Hydrogen in a spherical cavity with a Robin wall: local-energy bounds

In atomic units, H = −½∇² − 1/r acts in the 3D continuum region r < 4, with ∂ψ/∂r = 0.25ψ at r = 4. Bound E, the lowest level with ℓ = 0, from both sides. Levels are counted within that sector.

Bounds are rounded outwards (lower ones down, upper ones up). Gaps come from the printed numbers.

Put r = 4x and write the radial function as f(x). On 0 < x < 1,
  Hf = [−x f″ − 2f′ − 8f]/(32x).
The boundary condition is f′(1) = f(1). If f > 0 inside, E lies between the extremes of the local energy e = Hf/f (Barta). For e to stay finite, f needs f′(0) = −4f(0) (the cusp).

For f = a₀ + a₁x + a₂x² that means 4a₀ + a₁ = 0 and a₀ − a₂ = 0, so f = 1 − 4x + x². It has a zero between 0 and 1/2, since f(1/2) = −3/4, and gives no bound.

Degree 7 allows:
  f = 10 − 40x + 83x² − 111x³ + 103x⁴ − 64x⁵ + 24x⁶ − 4x⁷,
  f′ = −40 + 166x − 333x² + 412x³ − 320x⁴ + 144x⁵ − 28x⁶,
  f″ = 166 − 666x + 1236x² − 1280x³ + 720x⁴ − 168x⁵,
  32x·Hf = −178x + 668x² − 1172x³ + 1096x⁴ − 496x⁵ + 32x⁶ + 32x⁷,
  e = (−89 + 334x − 586x² + 548x³ − 248x⁴ + 16x⁵ + 16x⁶)/(160 − 640x + 1328x² − 1776x³ + 1648x⁴ − 1024x⁵ + 384x⁶ − 64x⁷).
Expand both polynomials in x^j(1 − x)^(7 − j):
j | numerator | denominator | ratio
0 | −89 | 160 | −0.5563
1 | −289 | 480 | −0.6021
2 | −451 | 848 | −0.5318
3 | −487 | 864 | −0.5637
4 | −351 | 624 | −0.5625
5 | −159 | 304 | −0.5230
6 | −53 | 96 | −0.5521
7 | −9 | 16 | −0.5625
The denominators are positive, so f has no other zero and e is a weighted mean of the ratios. Rows 1 and 5 prove −0.6021 ≤ E ≤ −0.5230. Subdivision sharpens that to −0.5687 ≤ E ≤ −0.5480, with e least near x = 0.19.

Degree 8 does better:
  f = 21 − 84x + 174x² − 237x³ + 235x⁴ − 170x⁵ + 86x⁶ − 27x⁷ + 4x⁸,
  f′ = −84 + 348x − 711x² + 940x³ − 850x⁴ + 516x⁵ − 189x⁶ + 32x⁷,
  f″ = 348 − 1422x + 2820x² − 3400x³ + 2580x⁴ − 1134x⁵ + 224x⁶,
  32x·Hf = −372x + 1452x² − 2804x³ + 3220x⁴ − 2252x⁵ + 824x⁶ − 72x⁷ − 32x⁸,
  e = (−93 + 363x − 701x² + 805x³ − 563x⁴ + 206x⁵ − 18x⁶ − 8x⁷)/(168 − 672x + 1392x² − 1896x³ + 1880x⁴ − 1360x⁵ + 688x⁶ − 216x⁷ + 32x⁸).
Expand both polynomials in x^j(1 − x)^(8 − j):
j | numerator | denominator | ratio
0 | −93 | 168 | −0.5536
1 | −381 | 672 | −0.5670
2 | −764 | 1392 | −0.5489
3 | −986 | 1752 | −0.5628
4 | −858 | 1520 | −0.5645
5 | −519 | 928 | −0.5593
6 | −224 | 400 | −0.5600
7 | −62 | 112 | −0.5536
8 | −9 | 16 | −0.5625
Rows 1 and 2, rounded outwards, prove −0.5670 ≤ E ≤ −0.5488. Subdivision sharpens that to −0.5625 ≤ E ≤ −0.5535, with e least at x = 1.

The next level in the sector is Δ ≈ 0.322 higher. Polynomials fitted to flatten e about a numerical solution's energy, checked exactly, give:
degree | lower | upper | gap/Δ | seconds
4 | −0.74 | −0.36 | 1.2 | 0.006
6 | −0.568 | −0.548 | 0.062 | 0.008
8 | −0.55929 | −0.55883 | 0.0014 | 0.01
10 | −0.5590631 | −0.5590566 | 2.0e-5 | 0.02
13 | −0.5590598740 | −0.5590598686 | 1.7e-8 | 0.03

At E ≈ −0.55906 the eigenfunction's series begins 1 − 4x + 8.31x² − 11.5x³ + 12.0x⁴ − 10.1x⁵, and f/21 begins 1 − 4x + 8.29x² − 11.3x³ + 11.2x⁴ − 8.10x⁵. The printed f of degree 8 has ⟨r⟩ ≈ 2.057, against 2.061 for the eigenfunction (both uncertified). Its bounds are 0.028 Δ apart, while its mean energy is only 3.7e-6 Δ above E (from unrounded values).

Local-energy bounds on the lowest level at four values of ℓ:
ℓ | lower | upper
0 | −0.55906 | −0.55905
1 | −0.32043 | −0.32042
2 | −0.10757 | −0.10756
3 | 0.17239 | 0.17240
So E lies below every level of ℓ = 1, 2 and 3.